Ground-state bootstrap of two planar rotors with nematic coupling

The angles φⱼ have period 2π, and nⱼ = −i ∂/∂φⱼ has no cut-off. H = n₁² + 2n₂² + V, with
  V = cos 2φ₁ + cos(φ₁ − φ₂) + cos 2φ₂ − 2 cos(2φ₁ − 2φ₂).
Bound the ground energy E₀ on both sides.

Bounds are rounded outwards (lower ones down, upper ones up). Gaps and growth factors come from the printed numbers.

The ground state is invariant under (φ₁, φ₂) → (−φ₁, −φ₂) and (φ₁, φ₂) → (φ₁ + π, φ₂ + π). For an angle θ, write i[H, θ] = 2κm with [θ, m] = i, and V′ = i[m, V]. The stationarity of m sin tθ is the recursion 2κt⟨m cos tθ m⟩ = ⟨V′ sin tθ⟩ − ½κt³⟨cos tθ⟩. For instance, at t = 1:
  θ = 2φ₁: κ = 4, m = 0.5n₁, V′ = −sin 2φ₁ − 0.5 sin(φ₁ − φ₂) + 2 sin(2φ₁ − 2φ₂)
    ⟨m cos θ m⟩ = (−2 − 8⟨cos 2φ₁⟩ − ⟨cos(φ₁ + φ₂)⟩ + 4⟨cos 2φ₂⟩ + 2⟨cos 4φ₁⟩ + ⟨cos(3φ₁ − φ₂)⟩ − 4⟨cos(4φ₁ − 2φ₂)⟩)/32
  θ = 2φ₁ − 2φ₂: κ = 12, m = (n₁ − 2n₂)/6, V′ = (−2 sin 2φ₁ − 3 sin(φ₁ − φ₂) + 4 sin 2φ₂ + 12 sin(2φ₁ − 2φ₂))/6
    ⟨m cos θ m⟩ = (12 − 4⟨cos 2φ₁⟩ − 3⟨cos(φ₁ − φ₂)⟩ − 2⟨cos 2φ₂⟩ − 72⟨cos(2φ₁ − 2φ₂)⟩ + 2⟨cos(4φ₁ − 2φ₂)⟩ + 3⟨cos(3φ₁ − 3φ₂)⟩ + 4⟨cos(2φ₁ − 4φ₂)⟩ − 12⟨cos(4φ₁ − 4φ₂)⟩)/288
  θ = φ₁ − φ₂: κ = 3, m = (n₁ − 2n₂)/3, V′ = (−2 sin 2φ₁ − 3 sin(φ₁ − φ₂) + 4 sin 2φ₂ + 12 sin(2φ₁ − 2φ₂))/3
    ⟨m cos θ m⟩ = (−3 − 6⟨cos(φ₁ + φ₂)⟩ + 3⟨cos(φ₁ − φ₂)⟩ + 2⟨cos(3φ₁ − φ₂)⟩ + 3⟨cos(2φ₁ − 2φ₂)⟩ + 4⟨cos(φ₁ − 3φ₂)⟩ − 12⟨cos(3φ₁ − 3φ₂)⟩)/36

For a real periodic F, H is the local energy ε = (H exp F)/exp F plus a positive form in the operators ∂ⱼ − ∂ⱼF. Take
  F = −0.23 cos 2φ₁ − 0.34 cos(φ₁ − φ₂) − 0.13 cos 2φ₂ + 0.09 cos(2φ₁ − 2φ₂)
  ∂₁F = 0.46 sin 2φ₁ + 0.34 sin(φ₁ − φ₂) − 0.18 sin(2φ₁ − 2φ₂)
  ∂₂F = −0.34 sin(φ₁ − φ₂) + 0.26 sin 2φ₂ + 0.18 sin(2φ₁ − 2φ₂)
  ε = −0.3954 + 0.1736 cos 2φ₁ − 0.3332 cos(φ₁ + φ₂) + 0.1636 cos(φ₁ − φ₂) + 0.0428 cos 2φ₂ + 0.1058 cos 4φ₁ + 0.1564 cos(3φ₁ − φ₂) − 0.7466 cos(2φ₁ − 2φ₂) + 0.1768 cos(φ₁ − 3φ₂) + 0.0676 cos 4φ₂ − 0.0828 cos(4φ₁ − 2φ₂) − 0.1836 cos(3φ₁ − 3φ₂) − 0.0936 cos(2φ₁ − 4φ₂) + 0.0486 cos(4φ₁ − 4φ₂)
A sum of squares proves ε ≥ −1.31, so E₀ ≥ −1.31.

At level L, an operator O combines products of up to L of V's exponentials, and of up to L − 1 with one nⱼ. Every state has ⟨O†O⟩ ≥ 0, and the ground state is stationary and has ⟨O†[H, O]⟩ ≥ 0 too. The least and greatest ⟨H⟩ that they allow bound E₀, by exactly checked semidefinite duals. The gap is from the lower bound to the best trial energy, relative to the energy gained from V, −E₀ ≈ 0.704.

L | operators | lower, from ⟨O†O⟩ alone | lower | upper | gap | seconds
1 | 11 | −1.251 | −0.934 | none | 0.33 | 0.08
2 | 47 | −0.716 | −0.70412 | 1.850 | 8.7×10⁻⁴ | 1

Trial states give E₀ ≤ −0.364 (a product state) and E₀ ≤ −0.70351 (all |nⱼ| ≤ 15). With constraints left out at level 2:

restriction | lower | distance from the best trial energy grows by
only multiples of one term's angle | −0.726 | ×37
no product of two exponentials | −0.742 | ×63
no new operator uses 2φ₁ | −0.734 | ×50
no new operator uses φ₁ − φ₂ | −0.728 | ×40
no new operator uses 2φ₂ | −0.720 | ×27

The constraints bound other means too. The last two columns are uncertified.

mean of | certified at level 2, with ⟨H⟩ ≤ the trial energy | an optimum of ⟨O†O⟩ ≥ 0 at level 1 | product state
cos(2φ₁ − 2φ₂) | [0.2506, 0.2574] | 0.39 | 0.13
cos(φ₁ − φ₂) | [−0.529, −0.502] | −0.52 | −0.41
cos 2φ₁ | [−0.342, −0.325] | −0.48 | −0.44
cos 2φ₂ | [−0.237, −0.225] | −0.39 | −0.29
n₁² | [0.359, 0.386] | 0.39 | 0.53
n₁n₂ | [−0.1626, −0.1527] | −0.13 | 0 within 10⁻⁴
n₂² | [0.248, 0.265] | 0.27 | 0.25

Second-order perturbation theory gives −0.521, which is provably too high.